Bounds on the spin states of a linear bridge between formally t₂g⁴ and t₂g⁵ ions

The cluster has eight orbitals and 13 electrons, with model parameters in eV:
- ion A: orbitals xz, yz and xy at ε = −8.4, with yz raised by 0.5; U = 4, J = 0.8
- ligand L: orbitals x and y at ε = 0; no interaction
- ion B: orbitals xz, yz and xy at ε = −10.5, with yz raised by 0.5; U = 4, J = 0.8
Each atom has Σ εᵢnᵢ + U Σ nᵢ↑nᵢ↓, plus Kanamori's (U − 5J/2)nᵢnⱼ − 2J Sᵢ·Sⱼ + J(c†ᵢ↑c†ᵢ↓cⱼ↓cⱼ↑ + h.c.) for each pair of its orbitals. The hopping −t Σσ (c†ᵢσ cⱼσ + h.c.) has t = 0.9 for A(xz)–L(x), A(yz)–L(y), B(xz)–L(x) and B(yz)–L(y).

E(S) is this finite model's lowest energy with total spin S, measured from −47.5 eV, the rounded minimum without hopping. Which spin is lowest, and how much of the Hilbert space does a proof need?

Bounds are rounded outwards (lower ones down, upper ones up, after a tiny safety margin that can shift even round values). Unless stated otherwise, differences and percentages come from the printed numbers.

Write n(s) for an atom with n electrons and spin s. The atomic multiplets used below are
- A: 4(1) at −19.5; 4(0) at −17.9; 5(1/2) at −17.5 and −17; 6(0) at −13.4
- L: 0 for any filling
- B: 4(1) at −27.9; 4(0) at −26.3; 5(1/2) at −28 and −27.5; 6(0) at −26

Sort the states of spin S into classes by the multiplet on each atom. If a state's parts have lengths xₖ, then ⟨H⟩ ≥ Σ fₖxₖ² − 2Σ τₖₗxₖxₗ, where fₖ is class k's atomic energy and τₖₗ, for l < k, is the norm of the hopping between two classes. So this comparison matrix's lowest eigenvalue bounds E(S) from below. H also conserves the parity of the electron count in each of {A(xz), L(x), B(xz)}, {A(yz), L(y), B(yz)}, A(xy) and B(xy), so each parity sector can have its own matrix, and E(S) is at least the least of their bounds. Numerically a lowest state lies in (odd, even, even, even) for S = 1/2 and 3/2. There the matrix has 35 classes for S = 1/2 and 10 classes for S = 3/2, of which the table lists the main ones.

class | A L B | f | τ to earlier rows, S = 1/2 | τ to earlier rows, S = 3/2 | x² at the bound, S = 1/2 | true weight
1 | 4(1) 4(0) 5(1/2) | 0 | – | – | 0.341 | 0.589
2 | 4(0) 4(0) 5(1/2) | 1.6 | – | no such state | 0.057 | 0.002
3 | 4(1) 3(1/2) 6(0) | 2 | 0.900 to 1 | 0.900 to 1 | 0.082 | 0.123
4 | 5(1/2) 3(1/2) 5(1/2) | 2 | 0.900 to 1, 0.900 to 2 | 0.900 to 1 | 0.171 | 0.105
5 | 5(1/2) 4(0) 4(1) | 2.1 | 0.900 to 4 | 0.900 to 4 | 0.025 | 0.007
6 | 5(1/2) 3(1/2) 5(1/2) | −17.5 − 27.5 + 47.5 = 2.5 | 0.900 to 5 | 0.900 to 5 | 0.035 | 0.009
7 | 5(1/2) 3(1/2) 5(1/2) | −17 − 28 + 47.5 = 2.5 | 0.900 to 1, 0.900 to 2 | 0.900 to 1 | 0.095 | 0.079
8 | 5(1/2) 3(1/2) 5(1/2) | 3 | – | – | 0.010 | <10⁻⁵
9 | 4(0) 3(1/2) 6(0) | 3.6 | 0.900 to 2 | no such state | 0.013 | 0.002
10 | 5(1/2) 4(0) 4(0) | 3.7 | 0.900 to 4, 0.900 to 6 | no such state | 0.012 | 0.004
11 | 5(1/2) 2(0) 6(0) | 4 | 0.779 to 3, 0.900 to 4, 0.900 to 6, 0.450 to 9 | no such state | 0.028 | 0.014
12 | 5(1/2) 2(1) 6(0) | 4 | 0.450 to 3, 0.900 to 4, 0.900 to 6, 0.779 to 9 | 0.900 to 3, 0.900 to 4, 0.900 to 6 | 0.029 | 0.012
13 | 5(1/2) 2(0) 6(0) | 4.5 | 1.10 to 3, 1.27 to 7, 1.27 to 8, 0.636 to 9 | no such state | 0.030 | 0.020
14 | 6(0) 2(1) 5(1/2) | 6.1 | 0.900 to 4, 0.900 to 7 | 0.900 to 4, 0.900 to 7 | 0.011 | 0.008
the rest | … | … | … | … | 0.061 | 0.026

With their entries unrounded, the whole matrices' lowest eigenvalues are at least −1.553 and −0.960. Next, keep all states below a cut in f. Alone they give an upper bound. Keeping their coupling to the rest, whose own block is replaced by floors from its comparison matrix, gives a lower bound. For S = 1/2 the cuts keep 7, 57, 123 and 158 of 168 states. The last row is a verified diagonalization, and the others took 0.5 s in all.

method | E(1/2) | E(3/2)
classes by charge alone | ≥ −1.352 | ≥ −1.245
classes by multiplet | ≥ −2.701 | ≥ −1.330
classes by multiplet and parity | ≥ −1.553 | ≥ −0.960
cut at 1 eV | [−1.553, 0.001] | [−0.960, 0.001]
cut at 3 eV | [−1.485, −0.825] | [−0.960, −0.845]
cut at 6 eV | [−1.129, −1.041] | [−0.960, −0.916]
cut at 10 eV | [−1.113, −1.111] | [−0.960, −0.959]
all states | [−1.1121, −1.1120] | [−0.9595, −0.9594]

For S = 1/2 the multiplet bound in the sector shown misses the last row's upper end by 0.441 eV, or 40% of |E(1/2)|, which measures the gain from hopping. Making the true state's couplings between classes all negative accounts for 3% of the unrounded slack; that part is interference around loops of classes. Finer classes needn't help: for S = 1/2 and 3/2, splitting the charge classes by multiplet lowers the bound. The ground state is a doublet, and the quartet is 152.5 to 152.7 meV higher. Given its upper bound, the rows down to classes by multiplet and parity already exclude the other spin shown.

With every hopping scaled, the bound by multiplet and parity and a numerical eigenvector give these brackets.

factor | E(1/2) | E(3/2) | width/|E(1/2)|
0.25 | [−0.0732, −0.0707] | [−0.06984, −0.06983] | 3.5%
0.5 | [−0.321, −0.281] | [−0.26868, −0.26867] | 14%
1.5 | [−3.448, −2.420] | [−1.89987, −1.89986] | 42%
2 | [−5.549, −4.006] | [−2.97370, −2.97369] | 39%